Bosons with frustrated hopping on the zigzag chain at fixed chemical potential: moment bootstrap

Each site of the infinite zigzag chain (short bonds join i to i + 1, and long bonds i to i + 2) holds any number of bosons, n = b†b. A site has 2 short bonds and 2 long bonds.
H = Σ_short (b_i†b_j + h.c.) + ½ Σ_long (b_i†b_j + h.c.) + 4 Σ n_i(n_i − 1) − 11 Σ n_i.
Bound e, the lowest energy per site over all particle numbers.

Bounds and proved ranges are rounded outwards (lower ends down, upper ends up). Gaps come from the rounded bounds.

For a first lower bound, dropping (b_i + b_j)†(b_i + b_j) ≥ 0 from every bond leaves 4n(n − 1) − 14n on each site. For n = 0, 1, 2, … this convex function starts 0, −14, −20, −18, −8, so e ≥ −20.

Trial states give the upper bounds −14.469 from a mean-field product with ⟨n⟩ = 1.98 and |⟨b⟩| = 1.02; −14.756 from a product of clusters of 3 sites; −14.693, −14.996, −15.046 and −15.051 from matrix-product states of bond dimension 2, 4, 8 and 12.

The bootstrap works with the moments of a large periodic lattice's ground state, which stays a ground state when averaged over the space group, complex conjugation and the global phase. Let 1 be a neighbour of site 0 across a short bond and 2 be a neighbour across a long bond, and average over the choices. Then
e = −11⟨n⟩ + 4⟨b†²b²⟩ + 2⟨b₀†b₁⟩ + ⟨b₀†b₂⟩.
Minimizing this under constraints that the ground state obeys gives a lower bound. For any operators O, the matrix ⟨O†O′⟩ is positive (positivity), and ⟨[H, O]⟩ = 0 (stationarity). As no O can lower the energy, the matrix G(O, O′) = ½⟨O†[H, O′] + O′†[H, O]⟩ is positive too (stability). For example,
G(b, b) = 11⟨n⟩ − 8⟨b†²b²⟩ − 2⟨b₀†b₁⟩ − ⟨b₀†b₂⟩
G(b†, b†) = −11 + 5⟨n⟩ + 8⟨b†²b²⟩ + 2⟨b₀†b₁⟩ + ⟨b₀†b₂⟩
G(n, n) = −2⟨b₀†b₁⟩ − ⟨b₀†b₂⟩
G(b², b²) = 14⟨b†²b²⟩ − 16⟨b†³b³⟩ − 4⟨b₀†²b₀b₁⟩ − 2⟨b₀†²b₀b₂⟩
G(b†b², b†b²) = 3⟨b†²b²⟩ − 13⟨b†³b³⟩ − 8⟨b†⁴b⁴⟩ − 4⟨b₀†²b₀b₁⟩ − 2⟨b₀†²b₀b₂⟩ − 2⟨b₀†³b₀²b₁⟩ − ⟨b₀†³b₀²b₂⟩
G(b†², b†²) = −28 + 40⟨n⟩ + 82⟨b†²b²⟩ + 16⟨b†³b³⟩ + 8⟨b₀†b₁⟩ + 4⟨b₀†b₂⟩ + 4⟨b₀†²b₀b₁⟩ + 2⟨b₀†²b₀b₂⟩
G(b, b†b²) = 3⟨b†²b²⟩ − 8⟨b†³b³⟩ − 2⟨b₀†²b₀b₁⟩ − ⟨b₀†²b₀b₂⟩

The first rung is positivity for the operators 1, b₀², b₀³, and b, b† and n on site 0 and its 4 neighbours. Later rungs add stationarity and stability, which grow with the moments in use, and these groups of operators with their adjoints (not counting any that the first rung has):
hops (8 operators): b_i†b_j, n_j on bonds at site 0
far (48 operators): b within seven steps
two-step (20 operators): b_i†b_k for two-step paths that contain site 0, other than the hops
cubics (42 operators): b_i, n_i b_i, n_i b_j, b_i†b_j² on the hops' bonds
pairs (17 operators): b_i², b_i b_j there
quartics (25 operators): b_i†²b_i², b_i†²b_i b_j, n_i n_j there
integers: ⟨O†(n₀ − m)(n₀ − m − 1)O′⟩ is positive, for m = 0…3 and O of degree 2 or less
Each dual certificate is checked in interval arithmetic. Its residual is controlled by a priori bounds ⟨b†ᵏbᵏ⟩ ≤ 2.8, 4.9, 6.5, 6.3, … for k = 1, 2, …, which follow from G(bᵏ, bᵏ) ≥ 0.

Each row keeps the earlier constraints. Where there was a choice, the first column shows the gap that each candidate would leave, and the best was taken. Gaps to −15.051 are relative to the size of the best trial state's hopping energy, which is 1.64.
gap if added | added | moments | largest matrix | e ≥ | gap | seconds (other candidates excluded)
– | first rung | 11 | 6 | −17.016 | 120% | 0.03
– | stationarity and stability | 17 | 6 | −17.016 | 120% | 0.03
hops 40%, far 120%, two-step 71%, cubics 72%, pairs 120%, quartics 91%, integers 119% | hops | 84 | 14 | −15.715 | 40% | 0.04
far 40%, two-step 19%, cubics 32%, pairs 36%, quartics 23%, integers 40% | two-step | 179 | 34 | −15.359 | 19% | 0.1
far 19%, cubics 17%, pairs 19%, quartics 10%, integers 19% | quartics | 407 | 59 | −15.218 | 10% | 0.4
far 10%, cubics 8.2%, pairs 10%, integers 10% | cubics | 589 | 59 | −15.186 | 8.2% | 0.8
far 6.9%, pairs 8.2%, integers 8.0% | far | 1170 | 59 | −15.164 | 6.9% | 4
pairs 6.9%, integers 6.7% | integers | 1191 | 59 | −15.161 | 6.7% | 7
– | pairs | 1191 | 59 | −15.161 | 6.7% | 6
The last rung has 175 stationarity equations. Its gap is 27% without stability, 17%* without quartics, 13% without two-step, 11% without hops, 10% without cubics, 8.0% without far, 7.6% without stationarity, 6.9% without integers and still 6.7% without pairs. An asterisk means that the solver stalled short of the optimum, and the entry is the best that was certified with those constraints or some of them.

Some optimal moments of the first and last rungs follow. They are uncertified, and quantities at an optimum use their unrounded values. Extremizing a moment on the last rung, with the energy held below the best trial state's, proves a range for it. A dash marks a first-rung moment that isn't in e, or a range that wasn't calculated.
moment | first rung | last rung | proved range
⟨n⟩ | 2.06 | 1.98 | 1.86 to 2.12
⟨b†²b²⟩ | 2.19 | 2.13 | 1.83 to 2.58
⟨b₀†b₁⟩ | −1.03 | −0.69 | −0.93 to −0.46
⟨b₀†b₂⟩ | −1.031 | −0.473 | –
⟨n₀n₁⟩ | – | 3.880 | –
⟨b†³b³⟩ | – | 0.498 | –
At the last optimum, G(b, b†b²)² ≤ G(b, b) G(b†b², b†b²) reads 5.17² ≤ 6.65 × 6.70. The bounds leave open whether the density is exactly 2. In all, −15.161 ≤ e ≤ −15.051. Fitted to the last rung's moments, the operator A ≈ b₀ − n₀b₀ − 0.076 Σ_short b_j + 0.21 Σ_long b_j − 0.14n₀ Σ_short b_j − 0.12n₀ Σ_long b_j + 0.13 Σ_short n_j b_j − 0.11 Σ_long n_j b_j has ⟨A†A⟩ = 0.095 before rounding, against 2.0 for its first term alone, so its square is a nearly tight constraint.

With stationarity, stability, hops, two-step and quartics added, at other chemical potentials:
coefficient of Σ n | e ≥ | trial state's e | ⟨n⟩
−7 | −8.09 | −7.75 | 1.13 to 1.82
−9 | −11.45 | −11.05 | 1.48 to 2.06
−13 | −19.44 | −19.05 | 1.92 to 2.54
−15 | −24.17 | −23.57 | 2.12 to 2.84